Free energy of the Ising ferromagnet in a field on the body-centred cubic lattice

The infinite body-centred cubic lattice has a site at each integer (x,y,z). Bonds join sites that differ by (1,0,0), (0,1,0), (0,0,1) or (1,1,1). Each site has a spin + or −, and δᵢⱼ is 1 for equal spins and 0 otherwise, while uᵢ is 1 for + and 0 for −. The Boltzmann weight has a factor (6/5)^δᵢⱼ for each bond and (3/2)^uᵢ for each site. Up to a shift of the energy's zero, that is H = −ΣJσᵢσⱼ − hΣσᵢ with βJ = 0.091 and βh = 0.203. Z sums these weights on a box of N sites with free boundaries. Bound p = lim (ln Z)/N, which is −βf per site.

Bounds are rounded outwards (lower ones down, upper ones up). Gaps and percentages come from the printed numbers, unless stated otherwise.

Give the states +, − independent probabilities (3/4, 1/4) on every site. By Gibbs–Bogoliubov, p is at least any state's entropy plus its mean log weight, here 0.5623 + (5/2) ln(6/5) + (3/4) ln(3/2), so p ≥ 1.3222.

Order the sites by z, then y, then x, and write the weight as a product of one factor W per site, which depends on that site and on a few earlier ones, its shield. Summing over the last site turns its W into a number R(shield), and so on backwards, so each site multiplies Z by between min R and max R. Moving a positive factor from some sites in one W to their translates in another leaves p unchanged, and can make R more even. Site 0 is the origin, and its shield is the first k of 1, 2, … = (−1,0,0), (0,−1,0), (0,0,−1), (−1,−1,−1), (1,−1,0), (0,1,−1), (1,0,−1), (−1,−1,0), (−1,0,−1), (0,−1,−1), (1,1,−1), (−1,1,−1), (2,−1,0), (0,2,−1).

With nothing moved, only the sites that interact with site 0 matter.
W = (6/5)^(δ₀₁ + δ₀₂ + δ₀₃ + δ₀₄) · (3/2)^u₀, so R(++++) = 3.110 + 1 = 4.110, R(+++−) = R(++−+) = R(+−++) = R(−+++) = 2.592 + 1.200 = 3.792, R(+−−−) = R(−+−−) = R(−−+−) = R(−−−+) = 1.800 + 1.728 = 3.528, R(−−−−) = 1.500 + 2.074 = 3.574, and otherwise R = 3.600.
Hence, rounding outwards, 3.528 ≤ e^p ≤ 4.111, and 1.260 ≤ p ≤ 1.414.

At k = 4, move factors from 1 to 0; 2 to 0; 3 to 0 and 4 to 0.
W = (6/5)^(δ₀₁ + δ₀₂ + δ₀₃ + δ₀₄) · (3/2)^u₀ · (19/18)^(4u₀ − u₁ − u₂ − u₃ − u₄), so R(++++) = 3.110 + 0.806 = 3.916, R(+++−) = R(++−+) = R(+−++) = R(−+++) = 2.736 + 1.020 = 3.756, R(+−−−) = R(−+−−) = R(−−+−) = R(−−−+) = 2.117 + 1.637 = 3.754, R(−−−−) = 1.862 + 2.074 = 3.936, and otherwise R = 3.699.
Hence, rounding outwards, 3.699 ≤ e^p ≤ 3.936, and 1.308 ≤ p ≤ 1.371.

Next, arbitrary moved factors are optimized for each side separately, the lower one by a local search. The upper bound is then the Markov entropy decomposition, which replaces the entropy per site by that of a site given its shield. Gaps are relative to Δ = p − 1.2605, the gain over uniformly random states, which is 0.0721 at the midpoint of the best bounds.
k | shield states | p ≥ | p ≤ | gap/Δ | time
4 | 16 | 1.323 | 1.367 | 61% | 0.2 s
5 | 32 | 1.324 | 1.354 | 42% | 0.1 s
6 | 64 | 1.325 | 1.351 | 36% | 0.2 s
7 | 128 | 1.326 | 1.344 | 25% | 0.3 s
8 | 256 | 1.327 | 1.342 | 21% | 0.4 s
10 | 1,024 | 1.3308 | 1.3352 | 6.1% | 1 s
12 | 4,096 | 1.3312 | 1.3338 | 3.6% | 4 s
14 | 16,384 | 1.3314 | 1.3338 | 3.3% | 19 s

Adding (1,0,−1) at k = 7 divides the gap by 1.4, while adding (0,1,−1) at k = 6 removes 13% of it. The Bethe approximation, 1.3319, is not excluded by the bounds. At k = 8, the upper bound is 1.414 with nothing moved, 1.367 with one-site factors and 1.342 with pairs, as with all factors. Leaving one site that doesn't interact with site 0 out of the k = 8 shield raises the unrounded upper bound by these shares of Δ: (1,−1,0) 13%, (0,1,−1) 4.5%, (1,0,−1) 4.5%, (−1,−1,0) 2.3%.

The local distribution that attains the k = 14 upper bound has, uncertified, ⟨δᵢⱼ⟩ = 0.652 and ⟨uᵢ⟩ = 0.739, against 0.625 and 0.750 in the product state. With the weight (3/2)^(uᵢ) changed to w^(uᵢ), w = 15/11 gives p ≤ 1.2654 and w = 33/20 gives p ≤ 1.4060. As p is convex in ln w, with slope ⟨uᵢ⟩, chords to p ≥ 1.3314 prove 0.692 ≤ ⟨uᵢ⟩ ≤ 0.783, averaged over sites.